Stability against breakup of charges (+4, −1, −1, −1) of masses (3, 3, 3, 1) in a plane

Four point charges move in a continuous plane, with H = Σ pᵢ²/2mᵢ + Σᵢ<ⱼ qᵢqⱼ/rᵢⱼ and ħ = 1. Particles 1 to 4 have charges +4, −1, −1, −1 and masses 3, 3, 3, 1. E is the bottom of the spectrum, at zero total momentum, with identical particles symmetric in space. Labels such as 12 name groups of particles. Is there a bound state, and by how much?

All bounds are rounded outwards (lower ones down, upper ones up). Percentages come from the printed numbers and, except the first trial function's, are rounded down.

By the HVZ theorem the continuum starts at the lowest breakup into two fragments. A trial energy proves binding only against lower bounds on those. A fragment with no attraction counts as 0, and a pair with attraction −g/r and ν = 1/mᵢ + 1/mⱼ has −2g²/ν. Triples are bounded below by a verified local energy (Barta) or by their pairs. Upper bounds come from Gaussians or from their own breakups. Rounded outwards:
12, 13: g = 4, ν = 2/3, energy −48
14: g = 4, ν = 4/3, energy −24
123: [−85.581, −85.354], at least 77% below its pair 12
124, 134: [−64.333, −64.146], at least 33% below its pair 12

The breakups, up to symmetry, are:
fragments | their charges | energy
123 + 4 | +2, −1 | [−85.581, −85.354]
124 + 3 | +2, −1 | [−64.333, −64.146]
12 + 34 | +3, −2 | −48
14 + 23 | +3, −2 | −24
234 + 1 | −3, +4 | 0
The lowest is 123 + 4. If the lowest breakup has oppositely charged fragments, their 1/r tail binds them. Here every breakup is of that type. So the system is bound whatever a trial function gives.

A first trial function is exp(−Σ aᵢⱼrᵢⱼ²), with a₁₂ = a₁₃ = 46, a₁₄ = 4.5 and the rest zero. Its kinetic energy is Σaν ≈ (2 × 46 × 2/3 + 4.5 × 4/3) ≈ 67.3. Each ⟨1/r⟩ is √(2π/Ω), where Ω is the pair's resistance in a network of conductances aᵢⱼ: Ω₁₂ = Ω₁₃ = 0.02174, Ω₁₄ = 0.2222, Ω₂₃ = 0.04348, Ω₂₄ = Ω₃₄ = 0.2440. The potential energy is −8 × 17.00 − 4 × 5.318 + 12.02 + 2 × 5.075 ≈ −135.1. The total, about −67.8, is 21% short of −85.581.

Sums of such Gaussians, symmetrized and with every aᵢⱼ locally optimized as a random search adds terms, under a growing cap on their widths, give in ball arithmetic the upper bounds U. Margins are relative, and rounded down.
Gaussians | U | margin below −85.581 | below −85.354 (no proof) | seconds
1 | −78.0 | −8.86% | −8.62% | 0.01
3 | −89.5 | 4.57% | 4.85% | 0.04
8 | −93.2 | 8.90% | 9.19% | 0.3
20 | −94.016 | 9.85% | 10.1% | 0.9
60 | −94.161 | 10.0% | 10.3% | 2.4
200 | −94.170 | 10.0% | 10.3% | 11

U first passes −85.581 with three Gaussians. The system is bound, by at least 8.58. A separate splitting of H into triples gives E ≥ −95.51, so the binding energy is at most 10.2.

In the last trial state (⟨1/r⟩ is rounded so as to raise the energy, and ⟨r⟩ is uncertified):
pairs | qᵢqⱼ | ⟨1/r⟩ | ⟨r⟩ | ⟨r⟩ of the pair alone
12, 13 | −4 | 22.748 | 0.0891 | 0.0833
14 | −4 | 8.6041 | 0.243 | 0.167
23 | +1 | 13.998 | 0.120 | –
24, 34 | +1 | 7.0349 | 0.258 | –